Quantum bond vibrations in an acyclic C₁₄H₁₆²⁻ skeleton

In a Su–Schrieffer–Heeger model without Coulomb terms, 16 π electrons in all, each of spin ½, move on 14 carbon atoms, bonded along 1–2–3–4–5–6–7–8–9–10–11, 3–14, 4–13, 5–12. The one-electron matrix h has −t on each of the 13 bonds, and each t is the coordinate of its own untruncated oscillator, with the potential (t − 1)²/κ and the quantum ω. In units of an unstrained bond's hopping, κ = 0.6 and ω = 0.1. Enclose the ground energy E, counted from the free oscillators' zero-point energy.

Bounds are rounded outwards (lower ones down, upper ones up), and both terms of a bond's energy are rounded so as to lower it. The tables' gaps come from the printed numbers.

At t = 1, det(x + h) = x¹⁴ − 13x¹² + 63x¹⁰ − 143x⁸ + 157x⁶ − 79x⁴ + 16x² − 1. The occupied Hückel levels are −2.203, −1.829, −1.563, −1.156, −0.808, −0.508, −0.335, 0.335, which give −16.134. A Lewis structure that doubles 1–2, 3–14, 4–13, 5–12, 6–7, 8–9, at t = 1.6, gives E ≤ −6·2.6 = −15.6.

At any geometry the electrons' energy is at least −tr|X| + 2μ, with X = h − μ, and tr|X| ≤ tr(A + XA⁻¹X)/2 for every matrix A > 0. That is quadratic in the t's, so H lies above a set of softened harmonic oscillators. For μ = 0 and a diagonal A, each atom adds −A/2. A bond gains −ct², with c the mean of 1/A on its two atoms, and its ground energy is −c/(1 − κc) + (ω/2)(√(1 − κc) − 1).
A = 2, as in McClelland's bound, gives E ≥ −14·1 − 13(0.7143 + 0.0082) = −23.3925. Better, take A = 1.5 on the five atoms with one bond, 2 on the six atoms with two bonds and 2.4 on the three atoms with three bonds:
two bonds of type 1–2: c = 7/12, 1 − κc = 13/20, energy −0.8975 − 0.0097
three bonds of type 1–3: c = 13/24, 1 − κc = 27/40, energy −0.8025 − 0.009
four bonds of type 2–2: c = 1/2, 1 − κc = 7/10, energy −0.7143 − 0.0082
two bonds of type 2–3: c = 11/24, 1 − κc = 29/40, energy −0.6322 − 0.0075
two bonds of type 3–3: c = 5/12, 1 − κc = 3/4, energy −0.5556 − 0.0067
So E ≥ −(5·1.5 + 6·2 + 3·2.4)/2 − 2·0.9072 − 3·0.8115 − 4·0.7225 − 2·0.6397 − 2·0.5623 = −22.8929.

From above, relaxing the bonds to t = 1 + κp, with p the bond order, moves the levels to −2.91, −2.50, −2.16, −1.66, −1.25, −0.87, −0.44, 0.44, at an elastic cost of 3.307. From the unrounded levels, that determinant gives E ≤ −19.391, and mixing in states with one phonon and one electron–hole pair gives E ≤ −19.431 (40 ms). The unrounded levels' HOMO–LUMO gap goes from 0.174 to 0.433. The tables give upper minus lower bound relative to the upper bound's gain over Hückel, here 3.297. The choice A = |X|, with μ at the Fermi level, makes the inequality exact at one geometry. At the relaxed one its diagonal is 1.46, 1.88, 2.15, 2.13, 2.18, 1.68, 1.81, 1.80, 1.72, 1.93, 1.33, 1.24, 1.36, 1.34. The first two rows are worked above, and the last bound is a separate certificate with a full matrix A.
A | E ≥ | gap
a number | −23.3925 | 120%
by number of bonds | −22.8929 | 105%
|X| with every t ≈ 1.37 | no bound: the oscillators are unstable | undefined
|X| at the relaxed geometry | no bound: the oscillators are unstable | undefined
optimized (20 ms) | −19.655 | 6.8%

The optimized A leaves frequencies of 0.39, 0.42, 0.45, 0.50, 0.52, 0.60, 0.62, 0.71, 0.77, 0.79, 0.82, 0.83, 0.84 times ω. Against the determinant it loses 0.264, 9.8% of that in the potential's minimum and 90.2% in zero-point energy, while the phonon admixture gains 0.040. Uncertified:
bonds | Hückel p | relaxed t | mean t in the lower bound
1–2 | 0.91 | 1.56 | 1.54
2–3 | 0.41 | 1.21 | 1.22
3–4 | 0.38 | 1.20 | 1.21
3–14 | 0.82 | 1.53 | 1.48
4–5 | 0.40 | 1.20 | 1.21
4–13 | 0.81 | 1.52 | 1.49
5–6 | 0.58 | 1.36 | 1.33
5–12 | 0.63 | 1.40 | 1.41
6–7 | 0.55 | 1.30 | 1.34
7–8 | 0.68 | 1.44 | 1.40
8–9 | 0.55 | 1.30 | 1.33
9–10 | 0.60 | 1.36 | 1.34
10–11 | 0.74 | 1.45 | 1.46

one change | range of relaxed t | E ≥, relaxed A | E ≥, optimized A | E ≤ | gap
ω = 0.03 | as above | unstable | −19.478 | −19.404 | 2.3%
ω = 0.3 | as above | unstable | −20.081 | −19.497 | 17%
ω = 0.5 | as above | unstable | −20.453 | −19.552 | 26%
ω = 1 | as above | unstable | −21.269 | −19.659 | 46%
κ = 0.1 | 1.04 to 1.09 | −16.733 | −16.730 | −16.678 | 9.6%
κ = 0.2 | 1.07 to 1.18 | −17.327 | −17.318 | −17.224 | 8.6%
κ = 0.3 | 1.11 to 1.28 | −17.919 | −17.904 | −17.773 | 8.0%
κ = 1.2 | 1.33 to 2.15 | unstable | −23.192 | −22.796 | 5.9%
κ = 1.5 | 1.39 to 2.44 | unstable | −25.002 | −24.499 | 6.0%